Ising network of six spins with a mode that stretches one bond and shortens another

With Pauli matrices X, Y, Z, and no cut-off on the quanta, whose energy is the unit,
H = h + a†a + gV(a + a†), g = 0.8,
h = X₁ + X₂ + X₃ + X₄ + X₅ + X₆ − 0.5(Z₁Z₂ + Z₂Z₃ + Z₂Z₄ + Z₂Z₅ + Z₂Z₆ + Z₃Z₄ + Z₅Z₆),
V = Z₂Z₅ − Z₃Z₄.
Enclose the lowest energy E.

Bounds are rounded outwards (lower ones down, upper ones up). Gaps come from the printed numbers.

h has the lowest level −6.556. With |A|² = A†A, dropping |a + gV|² leaves h − 0.64V² ≥ −7.917, where
V² = 2 − 2Z₂Z₃Z₄Z₅.
The bound ignores the commutators
C = [h, V] = −2i(Y₂Z₅ + Z₂Y₅ − Y₃Z₄ − Z₃Y₄),
D = [V, C] = −4(X₂ + X₃ + X₄ + X₅),
C†C = 16 + 8(X₂X₅ + X₃X₄) − 8(Y₂Y₃Z₄Z₅ + Y₂Z₃Y₄Z₅ + Z₂Y₃Z₄Y₅ + Z₂Z₃Y₄Y₅).

Eigenstates have ⟨[H, Va]⟩ = ⟨(C − V)a − gV²⟩ = 0. Adding cg times this and its adjoint turns the square into |a + g(1 − c)V − gcC|², and leaves h − g²[(1 + c²)V² − c(1 − c)D + c²C†C]. Its lowest level, a lower bound on E for any c, is at least −7.271 at c = 0.1, −7.133 at 0.15, −7.126 at 0.2, −7.652 at 0.25 and −8.765 at 0.3 (near the best of eleven values tried, 30 ms in all). For c = 0.2 the operator is
h − 0.6656V² + 0.1024D − 0.0256C†C = −1.7408 + X₁ + X₆ + 0.5904(X₂ + X₃ + X₄ + X₅) − 0.5(Z₁Z₂ + Z₂Z₃ + Z₂Z₄ + Z₂Z₅ + Z₂Z₆ + Z₃Z₄ + Z₅Z₆) − 0.2048(X₂X₅ + X₃X₄) + 0.2048(Y₂Y₃Z₄Z₅ + Y₂Z₃Y₄Z₅ + Z₂Y₃Z₄Y₅ + Z₂Z₃Y₄Y₅) + 1.3312Z₂Z₃Z₄Z₅.

The adiabatic bound works with the coordinate q = (a + a†)/2 instead. The zero-point energy of an oscillator of frequency κ gives a†a ≥ (1 − κ²)q² − (1 − κ)/2, and what is left can be minimized at each q. The lowest level of h + 1.6qV is concave in q, so it lies above its chords, and its slope is at most 3.2 in size. At q = −2, −1.75, …, 2 it is at least −10.011, −9.346, −8.716, −8.133, −7.614, −7.177, −6.846, −6.635, −6.556, −6.617, −6.824, −7.171, −7.639, −8.199, −8.825, −9.495, −10.195. With κ = 0.2 the worst piece is −5.399 − 2.24q + 0.96q² − 0.4, at q ≈ 1.167, so E ≥ −7.106. A finer and wider grid gives −7.099 at κ = 0.15, and a coherent state at q = 1.125 gives E ≤ −6.643.

Ritz gives −6.778 with 1 quantum, −6.854 with 2, −6.912 with 4 and −6.92506 with 8. From below, E ≥ x if every 64×64 pivot Fₙ = h + n − x − (n + 1)g²VFₙ₊₁⁻¹V is positive, where a completed square shows Fₙ ≥ n/2 for large n. With that and Ritz at 24 quanta, E is in [−6.9251673, −6.9251672] (0.1 s). Relative to the shift from h's level (≈ 0.369) the gaps are 269% (square), 54% (commutator) and 47% (adiabatic).

uncertified means | h | V² | D | C†C
lowest level at c = 0 | −6.30 | 2.52 | 14.06 | 21.32
at c = 0.2 | −6.35 | 2.34 | 13.49 | 23.26
Ritz state, with ⟨a†a⟩ ≈ 0.47 | −5.97 | 2.37 | 12.14 | 28.67

As g varies, with the lower bounds on the left:
g | square | commutator (c) | adiabatic (κ) | E | coherent state
0.2 | −6.625 | −6.582 (0.15) | −6.579 (0.96) | [−6.570, −6.569] | −6.555
0.4 | −6.846 | −6.666 (0.15) | −6.644 (0.85) | [−6.617, −6.616] | −6.555
0.6 | −7.257 | −6.829 (0.15) | −6.765 (0.6) | [−6.711, −6.710] | −6.556
0.8 | −7.917 | −7.126 (0.2) | −7.099 (0.15) | [−6.926, −6.925] | −6.643
1.2 | −10.241 | −9.417 (0.1) | −9.741 (0.05) | [−9.272, −9.271] | −9.251
1.6 | −14.129 | −13.601 (0.05) | −14.062 (0) | [−13.567, −13.566] | −13.559